Limits on short-range order in an alloy on the hexagonal diamond lattice

The infinite hexagonal diamond lattice has sites (1,0,−1), (0,0,0), (0,0,3), (1,0,4), repeated with periods (1,1,0), (−1,2,0) and (0,0,8), with metric R² = 8x² + 8xy + 8y² + z². A fraction θ of the sites hold solute atoms (n = 1), and the rest host atoms (n = 0). Each symmetry class of pairs has a mean P = ⟨nᵢnⱼ⟩ and a Warren–Cowley parameter α = (P − θ²)/(θ − θ²).

class | R² | example | pairs per site
1 | 9 | (1,0,−1) to (0,0,0), Δz = ±1 | 3/2
1′ | 9 | (0,0,0) to (0,0,3), Δz = ±3 | 1/2
2 | 24 | (0,0,0) to (1,1,0), Δz = 0 | 3

Bound α₂ from both sides, over all arrangements with (θ, α₁, α₁′) = (1/2, −0.75, −0.9), (1/4, 0.5, 0.15) or (2/5, −0.6, −0.6).

An inequality that holds in every state of a small cluster can be averaged over all the cluster's symmetry images. That makes it a linear constraint on the moments (θ, P₁, P₁′, P₂) in any configuration, periodic or not. Below, a, b, c, … are the values on a cluster's sites, in order, and brackets give the classes of their pairs. Coexisting domains of periodic structures attain any weighted mean of their moments.

For (1/2, −0.75, −0.9), P = (1 + α)/4.
Trivially P₁ ≥ 0, so α₁ ≥ −1. Let I be solute atoms only where z ≡ 1 mod 2 (4-site cell, space group P6₃mc), with moments (1/2, 0, 0, 1/2). Pure I attains it.
On the pair a (1,0,−1), b (0,0,0) [in class 1], L₁ = ⟨a(1−b)⟩ = θ − P₁ ≥ 0.
P₁ = θ − L₁ ≤ 1/2, so α₁ ≤ 1. Let II be the pure host, with moments (0, 0, 0, 0). Let III be the pure solute, with moments (1, 1, 1, 1). The mixture (1/2) II + (1/2) III attains it.

Now fix α₁ = −0.75, so that P₁ = 1/16.
Trivially P₁′ ≥ 0, so α₁′ ≥ −1. Let IV be solute atoms only at (1,0,−17), (0,0,−16), (1,0,−9), (0,0,−8), (1,0,−1), (0,0,0), (1,0,4), (0,0,11), (1,0,12), (0,0,19), with periods (1,1,0), (−1,2,0), (0,0,40) (20-site cell, space group P-3m1), with moments (1/2, 2/5, 0, 1/2). The mixture (27/32) I + (5/32) IV attains it.
On (0,0,0), (0,0,3) [in class 1′], L₂ = ⟨b(1−a)⟩ = θ − P₁′ ≥ 0.
P₁′ = θ − L₂ ≤ 1/2, so α₁′ ≤ 1. Let V be solute atoms only where x − y ≡ 0 mod 3 (4-site cell, space group P-6m2), with moments (1/2, 0, 1/2, 1/2). The mixture (1/16) II + (7/8) V + (1/16) III attains it.

Now fix α₁′ = −0.9, so that P₁ = 1/16 and P₁′ = 1/40.
On the triangle a (1,0,−1), b (0,0,0), c (1,1,0) [ab, ac in class 1; bc in 2], the integer N = a+b+c has ⟨N⟩ = 3θ and ⟨N²⟩ = 3θ + 4P₁ + 2P₂, so (N−1)(N−2) ≥ 0 gives L₃ = 1 − 3θ + 2P₁ + P₂ ≥ 0.
P₂ = 3θ + L₃ − 1 − 2P₁ ≥ 3/8, so α₂ ≥ 1/2. Let VI be solute atoms only where x − y + 3z ≡ 0, 1 mod 6 (8-site cell, space group Pnnm), with moments (1/2, 1/6, 0, 1/6). The mixture (23/40) I + (1/20) V + (3/8) VI attains it.
On (0,0,0), (1,1,0) [in class 2], L₄ = ⟨a(1−b)⟩ = θ − P₂ ≥ 0.
P₂ = θ − L₄ ≤ 1/2, so α₂ ≤ 1. The mixture (1/40) II + (137/160) I + (3/32) IV + (1/40) III attains it. These bounds on α₂ span 25% of a lone pair's range, −1 to 1. They rule out α₂ = 0.

For (1/4, 0.5, 0.15), P = (1 + 3α)/16, so P₁ = 5/32 and P₁′ = 29/320.
On the tetrahedron a (1,0,−1), b (2,−1,0), c (0,0,0), d (1,1,0) [ab, ac, ad in 1; bc, bd, cd in 2], N = b+c+d−a has ⟨N⟩ = 2θ and ⟨N²⟩ = 4θ − 6P₁ + 6P₂, so N(N−1) ≥ 0 gives L₅ = θ − 3P₁ + 3P₂ ≥ 0.
P₂ = (3P₁ + L₅ − θ)/3 ≥ 7/96, so α₂ ≥ 1/18. Let VII be solute atoms only where 8x + 3z ≡ 0, 1, 13, 20 mod 24 (12-site cell, space group C222₁), with moments (1/3, 1/9, 0, 0). Let VIII be solute atoms only where x + y + z ≡ 0 mod 2 (8-site cell, space group Pnma), with moments (1/2, 1/3, 0, 1/6). Let IX be solute atoms only where 8x + 8y + z ≡ 0, 4, 7, 11 mod 16 (8-site cell, space group Imm2), with moments (1/2, 1/3, 1/4, 1/6). The mixture (15/32) II + (3/32) VII + (3/40) VIII + (29/80) IX attains it.
P₂ = θ − L₄ ≤ 1/4, so α₂ ≤ 1. The mixture (189/320) II + (99/640) I + (21/128) IV + (29/320) III attains it. These bounds on α₂ span 71% of a lone pair's range, −1/3 to 1. They rule out α₂ = 0.

For (2/5, −0.6, −0.6), P = (4 + 6α)/25, so P₁ = 2/125 and P₁′ = 2/125.
On a (0,0,−5), b (0,−1,−4), c (1,0,−4), d (−1,1,−4), e (0,−1,−1), f (1,0,−1), g (−1,1,−1), k (0,0,0), l (0,0,3), m (0,−1,4), o (1,0,4), p (−1,1,4), r (0,−1,7), s (1,0,7), t (−1,1,7), u (0,0,8), add these lines, whose means follow the arrows:
  −6(a + b + c + d + r + s + t + u) − 10(e + f + g + k + l + m + o + p) → −128θ
  10(ek + fk + gk + lm + lo + lp) + 6(ab + ac + ad + ru + su + tu) → 96P₁
  3(be + cf + dg + mr + os + pt) − 2kl → 16P₁′
  5(ef + eg + fg + mo + mp + op) + 3(bc + bd + cd + rs + rt + st) → 48P₂
  2(em + fo + gp) − 3(ak + lu) → 0, in a further class 3, with R² = 25
Over 2¹⁶ states the least sum is −40, so L₆ = 5 − 16θ + 12P₁ + 2P₁′ + 6P₂ ≥ 0.
P₂ = (16θ + L₆ − 5 − 12P₁ − 2P₁′)/6 ≥ 49/250, so α₂ ≥ 3/20. Let X be solute atoms only at (0,2,−1), (0,5,−1), (1,6,−1), (0,0,0), (3,0,0), (4,1,0), (0,3,3), (1,4,3), (1,7,3), (1,0,4), (2,1,4), (5,1,4), with periods (1,1,8), (−1,−1,8), (6,−6,0) (32-site cell, space group Cmc2₁), with moments (3/8, 0, 0, 1/6). Let XI be solute atoms only at (2,−2,−1), (0,−1,−1), (3,−1,−1), (−2,0,−1), (4,0,−1), (0,5,−1), (1,6,−1), (0,0,0), (6,0,0), (1,1,0), (4,1,0), (−1,2,0), (2,2,0), (0,3,0), (2,−1,3), (0,0,3), (−2,1,3), (7,1,3), (0,3,3), (1,4,3), (0,6,3), (0,−1,4), (4,0,4), (2,1,4), (5,1,4), (0,2,4), (3,2,4), (−2,3,4), with periods (0,0,8), (4,4,0), (−4,8,0) (64-site cell, space group Cmc2₁), with moments (7/16, 1/24, 1/8, 11/48). The mixture (92/125) X + (16/125) XI + (9/125) I + (8/125) VI only reaches 29/180.
P₂ = θ − L₄ ≤ 2/5, so α₂ ≤ 1. The mixture (27/125) II + (96/125) I + (2/125) III attains it. These bounds on α₂ span 51% of a lone pair's range, −2/3 to 1. They rule out α₂ = 0.

The searches whose results were kept took 0.5 s.